Replacing an exponential by a rational function for a Gaussian well on the half-line

(a) A particle on the half-line x > 0, with ψ(0) = 0, has H = −d²/dx² + V with V = x²/4 − 80e^(−x²) (ħ²/2m = 1). E₀ is its lowest energy. Enclose E₀ using only rational arithmetic for the lower bound.
(b) As in (a), with V = x² − 80e^(−x²).

Bounds are rounded outwards (lower ones down, upper ones up). Gaps and percentages come from the rounded numbers as printed.

(a) Writing ψ = xf(x) makes f a radial function in 3 dimensions, with ∇²f = f″ + 2f′/x and weight x².

For real W(x), integrating ‖f′ + Wf‖² by parts gives H = A†A + U, with A = d/dx + W and U = V + div W − W², where div W = W′ + 2W/x (it is enough to treat f that vanish near x = 0). As A†A ≥ 0, E₀ ≥ inf U, and a number lies under U if the difference can be written with no negative term. Cutting the series of e^(x²) makes the well deeper, so V may be replaced by a rational function under it.

With V ≥ x²/4 − 80/(1 + x²) and W = 31x/(2(x² + 2)),
  div W − W² = −31(29x² − 12)/(4(x² + 2)²)
  (x² + 1)(x² + 2)²(U + 227/4) = x⁸/4 + 58x⁶ − 19x⁴ + 13x²/4 = (361/13)x²(x² − 13/38)² + x⁸/4 + 393x⁶/13 ≥ 0
so E₀ ≥ −227/4 = −56.75.

With V ≥ x²/4 − 80/(1 + x² + x⁴/2) and W = 33x/(2(x² + 2)),
  div W − W² = −33(31x² − 12)/(4(x² + 2)²)
  (x² + 2)²(x⁴ + 2x² + 2)(U + 279/5) = x¹⁰/4 + 573x⁸/10 + 1651x⁶/20 + 2127x⁴/10 − 587x²/10 + 22/5 = (344569/1760)(x² − 88/587)² + x¹⁰/4 + 573x⁸/10 + 1651x⁶/20 + 29783x⁴/1760 ≥ 0
so E₀ ≥ −279/5 = −55.8.

With V ≥ x²/4 − 80/(1 + x² + x⁴/2 + x⁶/6) and W = 67x/(4(x² + 2)),
  div W − W² = −201(21x² − 8)/(16(x² + 2)²)
  (x² + 2)²(x⁶ + 3x⁴ + 6x² + 6)(U + 891/16) = x¹²/4 + 919x¹⁰/16 + 263x⁸/2 + 8715x⁶/16 + 1179x⁴/2 − 1767x²/8 + 39/2 = (x² − 1/6)²(x⁸/4 + 2761x⁶/48 + 452x⁴/3 + 945x²/2 + 702) + 208763x⁶/1728 + 1102x⁴/27 ≥ 0
so E₀ ≥ −891/16 > −55.688.

Upper bound. With the true V, f = e^(−ax²/2) has ⟨H⟩ = 3a/2 + 3/(8a) − 80(a/(a + 1))^(3/2), least near a = 7.69. For a = 8, E₀ ≤ 12 + 3/64 − 80(8/9)^(3/2) < −54.997.

So −55.688 ≤ E₀ ≤ −54.997, a gap of 6.0% of the kinetic energy (11.5). Numerically (uncertified) E₀ ≈ −55.0403. On the same scale the lower bounds −56.750, −55.800 and −55.688 miss it by 15%, 6.6% and 5.6%, and the upper by 0.38%.

(b) With V ≥ x² − 80/(1 + x²) and W = 47x/(3(x² + 2)),
  div W − W² = −94(22x² − 9)/(9(x² + 2)²)
  (x² + 1)(x² + 2)²(U + 170/3) = x⁸ + 185x⁶/3 − 166x⁴/9 + 14x²/9 + 2/3 = (x² − 1/3)²(x⁴ + 50x² + 6) + 37x⁶/3 + 79x⁴/9 ≥ 0
so E₀ ≥ −170/3 > −56.667.

With V ≥ x² − 80/(1 + x² + x⁴/2) and W = 17x/(x² + 2),
  div W − W² = −34(8x² − 3)/(x² + 2)²
  (x² + 2)²(x⁴ + 2x² + 2)(U + 278/5) = x¹⁰ + 308x⁸/5 + 378x⁶/5 + 962x⁴/5 − 412x²/5 + 44/5 = (x² − 1/5)²(x⁶ + 62x⁴ + 2509x²/25 + 220) + 1258x⁴/125 + 991x²/625 ≥ 0
so E₀ ≥ −278/5 = −55.6.

Upper bound. With the true V, f = e^(−ax²/2) has ⟨H⟩ = 3a/2 + 3/(2a) − 80(a/(a + 1))^(3/2), least near a = 7.75. For a = 8, E₀ ≤ 12 + 3/16 − 80(8/9)^(3/2) < −54.856.

So −55.600 ≤ E₀ ≤ −54.856, a gap of 6.4% of the kinetic energy (11.6). Numerically (uncertified) E₀ ≈ −54.8937. On the same scale the lower bounds −56.667 and −55.600 miss it by 15% and 6.1%, and the upper by 0.33%.